Ising model on the tetragonal lattice of chains, with J₁, J₂, J₃′, J₄ and J₅′

The infinite tetragonal lattice of chains consists of the integer points (x, y, z), with metric R² = 3x² + 3y² + z². Each site has a spin σ = ±1, and H = Σ J σᵢσⱼ, counting each pair once, with couplings labelled by symmetry class.

class | R² | example | pairs per site
1 | 1 | (0,0,0) to (0,0,1) | 1
2 | 3 | (0,0,0) to (1,0,0) | 2
3′ | 4 | (0,0,0) to (0,0,2), Δz = ±2 | 1
4 | 6 | (0,0,0) to (1,1,0) | 2
5′ | 7 | (0,0,0) to (1,1,1), Δz = ±1 | 4

Bound the ground-state energy per site, E₀, for (J₁, J₂, J₃′, J₄, J₅′) = (−8, −4, 3, −1, 1), (10, 2, 5, 3, 1), (−10, 6, −1, −3, 2), (5, −1, 1, 1, −1) and (−3, 1, 1, 1, 1).

With spatial averages C = ⟨σᵢσⱼ⟩, the energy per site is E = J₁C₁ + 2J₂C₂ + J₃′C₃′ + 2J₄C₄ + 4J₅′C₅′. An inequality that holds in every state of a small cluster can be averaged over all the cluster's symmetry images. That makes it a linear constraint on these moments in any configuration, periodic or not. Below, a, b, c, … are the values on a cluster's sites, in order, and brackets give the classes of their pairs. Each step adds a constraint that the last optimum violates, and minimizes E again. The steps were picked from a wider search, with the final certificate known.

For (−8, −4, 3, −1, 1), E = −8C₁ − 8C₂ + 3C₃′ − 2C₄ + 4C₅′. Term by term, E ≥ −25 at the moments (C₁, C₂, C₃′, C₄, C₅′) = (1, 1, −1, 1, −1).
On the straight row a (0,0,0), b (0,0,1), c (0,0,2) [ab, bc in class 1; ac in 3′], ⟨(a−b+c)²⟩ = 3 − 4C₁ + 2C₃′ ≥ 1, as the sum is odd, so L₁ = 1 − 2C₁ + C₃′ ≥ 0. It was −2 at the last optimum; now linear programming gives E ≥ −19 at (1, 1, 1, 1, −1).
On the right triangle a (0,0,0), b (1,1,0), c (0,0,1) [ac in 1; ab in 4; bc in 5′], (b+c−a)² ≥ 1 gives L₂ = 1 − C₁ − C₄ + C₅′ ≥ 0. It was −2; now E ≥ −15 at (1, 1, 1, −1, −1).
On (0,0,0), (1,0,0), (0,1,0) [ab, ac in 2; bc in 4], (b+c−a)² ≥ 1 gives L₃ = 1 − 2C₂ + C₄ ≥ 0. It was −2; now E ≥ −13 at (0, 1, −1, 1, 0).
The certificate is E + 13 = 2L₁ + 4L₂ + 2L₃ + 4(1 − C₂) + (1 + C₃′), in which no term is negative. From above, a search of periodic cells suggests σ = −1 only where z ≡ 0, 1 mod 4 (4-site cell). Per cell 2 of 4, 0 of 8, 4 of 4, 0 of 8 and 8 of 16 pairs are antiparallel, which matches the optimum, so E₀ = −13.
Relative to the ordering energy (a uniformly random configuration’s energy minus this one’s), 13, the gap went 92%, 46%, 15%, 0, and dropping one constraint reopens it to 31% (L₁), 46% (L₂) or 15% (L₃). For general couplings the multipliers are (−J₁ − 4J₅′)/2 on L₁, 4J₅′ on L₂, 2J₄ + 4J₅′ on L₃, −2J₂ − 4J₄ − 8J₅′ on (1 − C₂) and (J₁ + 2J₃′ + 4J₅′)/2 on (1 + C₃′). Varying J₅′ alone, the proof holds for 1/2 ≤ J₅′ ≤ 3/2. Below 1/2 the structure is beaten by σ = +1 everywhere, with moments (1, 1, 1, 1, 1).

For (10, 2, 5, 3, 1), E = 10C₁ + 4C₂ + 5C₃′ + 6C₄ + 4C₅′. With L₁ to L₃, E ≥ −29 at (−1, −1, −1, −1, −1).
On the sites of L₁, (a+b+c)² ≥ 1 gives L₄ = 1 + 2C₁ + C₃′ ≥ 0. It was −2; now E ≥ −19 at (−1, −1, 1, −1, −1).
On the sites of L₃, (a+b+c)² ≥ 1 gives L₅ = 1 + 2C₂ + C₄ ≥ 0. It was −2; now E ≥ −15 at (−1, 0, 1, −1, −1).
On the sites of L₂, (a+b+c)² ≥ 1 gives L₆ = 1 + C₁ + C₄ + C₅′ ≥ 0. It was −2; now E ≥ −11 at (0, −1/2, −1, 0, −1).
The certificate is E + 11 = 3L₄ + 2L₅ + 4L₆ + 2(1 + C₃′). Take σ = −1 only where 2y + z ≡ 0, 1 mod 4 (4-site cell). Per cell 2 of 4, 4 of 8, 4 of 4, 8 of 8 and 8 of 16 pairs are antiparallel, and the moments are (0, 0, −1, −1, 0), so E₀ = −11.
Relative to the ordering energy, 11, the gap went 164%, 73%, 36%, 0, and dropping one constraint reopens it to 55% (L₄), 36% (L₅) or 36% (L₆). The simpler choice of σ = −1 only where y + z ≡ 0 mod 2 (2-site cell) has moments (−1, 0, 1, −1, 1), so the certificate's nonzero term is 1 + C₃′ = 2, and it lies 2·2 = 4 above the lower bound.

For (−10, 6, −1, −3, 2), E = −10C₁ + 12C₂ − C₃′ − 6C₄ + 8C₅′. With L₁ to L₆, E ≥ −21 at (1, −1, 1, 1, 1).
The certificate is E + 21 = 8L₂ + 2L₅ + 2(1 − C₁) + 8(1 + C₂) + (1 − C₃′). Take σ = −1 only where x + y ≡ 0 mod 2 (2-site cell). Per cell 0 of 2, 4 of 4, 0 of 2, 0 of 4 and 0 of 8 pairs are antiparallel, which matches the optimum, so E₀ = −21.
Relative to the ordering energy, 21, dropping one constraint reopens the gap to 76% (L₂) or 19% (L₅). For general couplings the multipliers are 4J₅′ on L₂, 2J₄ + 4J₅′ on L₅, −J₁ − 4J₅′ on (1 − C₁), 2J₂ − 4J₄ − 8J₅′ on (1 + C₂) and −J₃′ on (1 − C₃′). Varying J₂ alone, the proof holds for J₂ ≥ 2. Below 2 the structure is beaten by σ = −1 only where y ≡ 0 mod 2 (2-site cell), with moments (1, 0, 1, −1, −1).

For (5, −1, 1, 1, −1), E = 5C₁ − 2C₂ + C₃′ + 2C₄ − 4C₅′. With L₁ to L₆, E ≥ −10 at (−1, 0, 1, −1, 1).
The certificate is E + 10 = L₃ + L₄ + 3(1 + C₁) + (1 + C₄) + 4(1 − C₅′). Take σ = −1 only where y + z ≡ 0 mod 2 (2-site cell). Per cell 2 of 2, 2 of 4, 0 of 2, 4 of 4 and 0 of 8 pairs are antiparallel, which matches the optimum, so E₀ = −10.
Relative to the ordering energy, 10, dropping one constraint reopens the gap to 20% (L₃) or 20% (L₄). As C₂ = −(1/2)L₃ + (1/2)(1 + C₄), any configuration within ε of E₀ has −(1/2)ε ≤ C₂ ≤ (1/2)ε.

For (−3, 1, 1, 1, 1), E = −3C₁ + 2C₂ + C₃′ + 2C₄ + 4C₅′. With L₁ to L₆, E ≥ −8 at (1, 0, 1, −1, −1).
The certificate is E + 8 = L₁ + L₅ + (1 − C₁) + (1 + C₄) + 4(1 + C₅′). Take σ = −1 only where y ≡ 0 mod 2 (2-site cell). Per cell 0 of 2, 2 of 4, 0 of 2, 4 of 4 and 8 of 8 pairs are antiparallel, which matches the optimum, so E₀ = −8.
Relative to the ordering energy, 8, dropping one constraint reopens the gap to 25% (L₁) or 25% (L₅). As C₂ = (1/2)L₅ − (1/2)(1 + C₄), any configuration within ε of E₀ has −(1/2)ε ≤ C₂ ≤ (1/2)ε.

The searches whose results were kept took 0.5 s.